A sum of squares for two coupled anharmonic coordinates

(a) A particle in two dimensions has H = −∇² + V with V = 9x⁴ + x³y/4 + y⁴/2 (ħ²/2m = 1). E₀ is its lowest energy. Enclose E₀ between a sum of squares and a Gaussian.
(b) As in (a), with V = 9x⁴ + 4x³y + y⁴/2.

Bounds are rounded outwards (lower ones down, upper ones up). Gaps and percentages come from the rounded numbers as printed.

(a) For any real vector field W, H = ΣAᵢ†Aᵢ + U with Aᵢ = ∂ᵢ + Wᵢ and U = V + div W − |W|². So E₀ ≥ min U.

W = (x, y) has div W = 2 and |W|² = x² + y², so
  U = 9x⁴ + x³y/4 + y⁴/2 − x² − y² + 2
    = 9(x² + xy/72 − y²/36 − 1/18)² + (71/144)(xy/142 + y² − 74/71)² + (283/568)(xy + 6/283)² + 813/566
and E₀ ≥ 813/566 > 1.43.

W = (7x/3, 2y/3) has div W = 3 and |W|² = 49x²/9 + 4y²/9, so
  U = 9x⁴ + x³y/4 + y⁴/2 − 49x²/9 − 4y²/9 + 3
    = 9(x² + xy/72 − y²/72 − 49/162)² + (287/576)(xy/287 + y² − 1348/2583)² + (285/1148)(xy + 80/513)² + 9395/4617
and E₀ ≥ 9395/4617 > 2.03.

Upper bound. Let ψ² be Gaussian with covariance C = [[α, κ], [κ, β]] and mean 0, so that its kinetic energy is tr C⁻¹/4. Here ⟨V⟩ = 27α² + 3ακ/4 + 3β²/2. With α = 1/6, β = 1/2 and κ = 0, E₀ ≤ (3/2 + 1/2) + (3/4 + 3/8) = 25/8 < 3.13.

So 2.03 ≤ E₀ ≤ 3.13, a gap of 36% of the zero-point energy. Numerically (uncertified) E₀ ≈ 3.047. On the same scale the lower bounds 1.43 and 2.03 miss it by 53% and 33%, and the upper by 2.7%.

(b) W = (x, y) has div W = 2 and |W|² = x² + y², so
  U = 9x⁴ + 4x³y + y⁴/2 − x² − y² + 2
    = 9(x² + 2xy/9 − y²/18 − 1/18)² + (17/36)(4xy/17 + y² − 19/17)² + (9/17)(xy + 4/9)² + 23/18
and E₀ ≥ 23/18 > 1.27.

W = (3x/2, y/2) has div W = 2 and |W|² = 9x²/4 + y²/4, so
  U = 9x⁴ + 4x³y + y⁴/2 − 9x²/4 − y²/4 + 2
    = 9(x² + 2xy/9 − y²/18 − 1/8)² + (17/36)(4xy/17 + y² − 27/68)² + (9/17)(xy + 5/9)² + 467/288
and E₀ ≥ 467/288 > 1.62.

W = (2x + y/6, x/6 + 2y/3) has div W = 8/3 and |W|² = 145x²/36 + 8xy/9 + 17y²/36, so
  U = 9x⁴ + 4x³y + y⁴/2 − 145x²/36 − 8xy/9 − 17y²/36 + 8/3
    = 9(x² + 2xy/9 − y²/36 − 145/648)² + (71/144)(8xy/71 + y² − 757/1278)² + (7/142)(xy + 46/63)² + 2287/1134
and E₀ ≥ 2287/1134 > 2.01.

Upper bound. Here ⟨V⟩ = 27α² + 12ακ + 3β²/2. With α = 1/6, β = 1/2 and κ = −1/30, E₀ ≤ (225/148 + 75/148) + (3/4 − 1/15 + 3/8) = 13699/4440 < 3.09.

So 2.01 ≤ E₀ ≤ 3.09, a gap of 36% of the zero-point energy. Numerically (uncertified) E₀ ≈ 3.005. On the same scale the lower bounds 1.27, 1.62 and 2.01 miss it by 58%, 46% and 33%, and the upper by 2.8%.